Two-sided bounds for a Dirac particle in the Gaussian well

In the continuum in two dimensions (ħ = c = 1, unit mass), the radial Dirac equations are G′ + κG/r = (1 + E − V)F and F′ − κF/r = (1 − E + V)G, with V = −1.4e^(−0.1r²). Bound the lowest level above −1 for κ = −1/2, κ = −3/2 and κ = 1/2. Errors are relative to the binding energy 1 − E.

Bounds are rounded outwards (lower ones down, upper ones up). Errors come from the printed numbers.

Eliminating F shows that Q = ∫[(G′ + κG/r)²/(1 + E − V) + (1 − E + V)G²] dr vanishes on an eigenfunction. Its denominator is positive for E > −1, as V ≤ 0. Completing the square with any guess y(r) for −F/G gives Q ≥ ∫(1 + y²)(L − E)G² dr, where L = V + (1 − y² + y′ − 2κy/r)/(1 + y²). So E ≥ inf L. Since Q falls as E rises, any G with Q < 0 at a trial energy under 1 puts a level below it (Talman's minimax). Averages are taken in G². From a simple start, and with coefficients from convex optimization, each step adds the term that does best and can be rounded and proved in interval arithmetic, with near ties going to the shorter formula. A few of the others, picked by rank, are compared with it, using unrounded and uncertified optima. The tables give L at a few radii, the lower bound's error, and the time to round and prove it. Errors are measured from the middle of a validated node count's interval.

Take κ = −1/2.
1. With y = 0.2, L = V + (0.96 + 0.2/r)/1.04 ≥ −0.155, tightest at r ≈ 0.91.
2. Adding r/(25 + r²) removes 88% of the error. That gain would be 86% as large with r e^(−0.2r) and 36% with r/(0.5 + r). The constant drops out. With y = 6r/(25 + r²), y′ + y/r = 300/(25 + r²)² and L ≥ 0.048, tightest at r ≈ 1.3.
3. Adding r/√(4 + r²) removes 60% of the error. That gain would be 97% as large with r/(4 + r²) and under 1% with e^(−r). With y = 10r/(25 + r²) − 0.334r/√(4 + r²), y′ + y/r = 500/(25 + r²)² − 0.334(8 + r²)/(4 + r²)^(3/2) and L ≥ 0.065, tightest at r ≈ 0 and 1.8.
4. Adding r/(5 + r) removes 53% of the error. That gain would be 88% as large with r/√(25 + r²) and 28% with 1/(2 + r). With y = 8r/(25 + r²) − 0.6r/√(4 + r²) + 1.19r/(5 + r), y′ + y/r = 400/(25 + r²)² − 0.6(8 + r²)/(4 + r²)^(3/2) + 1.19(10 + r)/(5 + r)² and L ≥ 0.071, tightest at r ≈ 0.72 and 2.1.
A node count gives 0.076330 < E < 0.076331.
step | L(0.1) | L(0.59) | L(1.2) | L(2.1) | L(4) | error | time
1 | 1.448 | −0.103 | −0.129 | 0.114 | 0.688 | 25% | 10 ms
2 | 0.080 | 0.068 | 0.049 | 0.082 | 0.340 | 3.1% | 40 ms
3 | 0.066 | 0.072 | 0.073 | 0.068 | 0.231 | 1.2% | 80 ms
4 | 0.1029 | 0.0724 | 0.0749 | 0.0711 | 0.1466 | 0.58% | 0.2 s
G = √r e^(−0.72r) has ⟨V⟩ ≈ −1.11648 and ⟨0.72²/(1.121 − V)⟩ ≈ 0.23692, whose sum is below −0.879, so E ≤ 0.121 (4.8%). G = √r e^(−1.31√(r² + 4)) has ⟨V⟩ ≈ −1.1577062 and ⟨(1.31r/√(4 + r²))²/(1.07662 − V)⟩ ≈ 0.2343155, whose sum is below −0.92338, so E ≤ 0.07662 (0.031%). The Schrödinger equation gives about 0.07793, rest mass included, which these bounds exclude even without the node count.

Take κ = −3/2.
1. With y = 0.4, L = V + (0.84 + 1.2/r)/1.16 ≥ 0.284, tightest at r ≈ 1.7.
2. Adding r/(25 + r²) removes 80% of the error. That gain would be 84% as large with r e^(−0.2r). The constant drops out. With y = 6r/(25 + r²), y′ + 3y/r = 12(50 + r²)/(25 + r²)² and L ≥ 0.426, tightest at r ≈ 2.1.
3. Adding r/√(4 + r²) removes 56% of the error. That gain would be 99.8% as large with r/(4 + r²). With y = 9r/(25 + r²) − 0.297r/√(4 + r²), y′ + 3y/r = 18(50 + r²)/(25 + r²)² − 0.297(16 + 3r²)/(4 + r²)^(3/2) and L ≥ 0.446, tightest at r ≈ 0 and 2.2.
A node count gives 0.461620 < E < 0.461621.
step | L(0.6) | L(1.2) | L(2) | L(2.9) | L(5) | error | time
1 | 1.098 | 0.374 | 0.303 | 0.477 | 0.816 | 33% | 10 ms
2 | 0.531 | 0.472 | 0.427 | 0.463 | 0.620 | 6.6% | 20 ms
3 | 0.456 | 0.462 | 0.447 | 0.463 | 0.588 | 2.9% | 80 ms
G = r^(3/2) e^(−0.95r) has ⟨V⟩ ≈ −0.90125 and ⟨0.95²/(1.486 − V)⟩ ≈ 0.38634, whose sum is below −0.514, so E ≤ 0.486 (4.5%). G = r^(3/2) e^(−1.41√(r² + 4)) has ⟨V⟩ ≈ −0.9417825 and ⟨(1.41r/√(4 + r²))²/(1.46193 − V)⟩ ≈ 0.4037106, whose sum is below −0.53807, so E ≤ 0.46193 (0.057%).

Take κ = 1/2.
1. With y = −0.75/r + 0.3, y′ − y/r = 1.5/r² − 0.3/r and L ≥ 0.247, tightest at r ≈ 1.7.
2. Adding r/(25 + r²) removes 88% of the error. That gain would be 98% as large with e^(−0.5r). With y = −0.64/r − 0.14 + 6.56r/(25 + r²), y′ − y/r = 1.28/r² + 0.14/r − 13.12r²/(25 + r²)² and L ≥ 0.387, tightest at r ≈ 0.77 and 2.2.
3. Adding r e^(−0.5r) removes 63% of the error. That gain would be 83% as large with r/(4 + r²). With y = −0.714/r + 0.08 + 6.5r/(25 + r²) − 0.231r e^(−0.5r), y′ − y/r = 1.428/r² − 0.08/r − 13r²/(25 + r²)² + 0.1155r e^(−0.5r) and L ≥ 0.3989, tightest at r ≈ 1.1 and 2.5.
A node count gives 0.406007 < E < 0.406008.
step | L(0.3) | L(0.98) | L(1.8) | L(2.8) | L(4) | error | time
1 | 0.638 | 0.404 | 0.253 | 0.443 | 0.711 | 27% | 80 ms
2 | 0.481 | 0.393 | 0.393 | 0.404 | 0.501 | 3.2% | 0.2 s
3 | 0.4525 | 0.3998 | 0.4031 | 0.4011 | 0.4357 | 1.2% | 0.3 s
G = r^(3/2) e^(−0.95r) has ⟨V⟩ ≈ −0.90125 and ⟨(2/r − 0.95)²/(1.433 − V)⟩ ≈ 0.33322, whose sum is below −0.567, so E ≤ 0.433 (4.5%). G = r^(3/2) e^(−1.41√(r² + 4)) has ⟨V⟩ ≈ −0.9417825 and ⟨(2/r − 1.41r/√(4 + r²))²/(1.40635 − V)⟩ ≈ 0.3481293, whose sum is below −0.59365, so E ≤ 0.40635 (0.058%).

Without the node counts, the best bounds above put E(−3/2) − E(−1/2) between 0.369 and 0.391, and E(1/2) − E(−3/2) between −0.064 and −0.039, which fixes the sign of this spin–orbit splitting.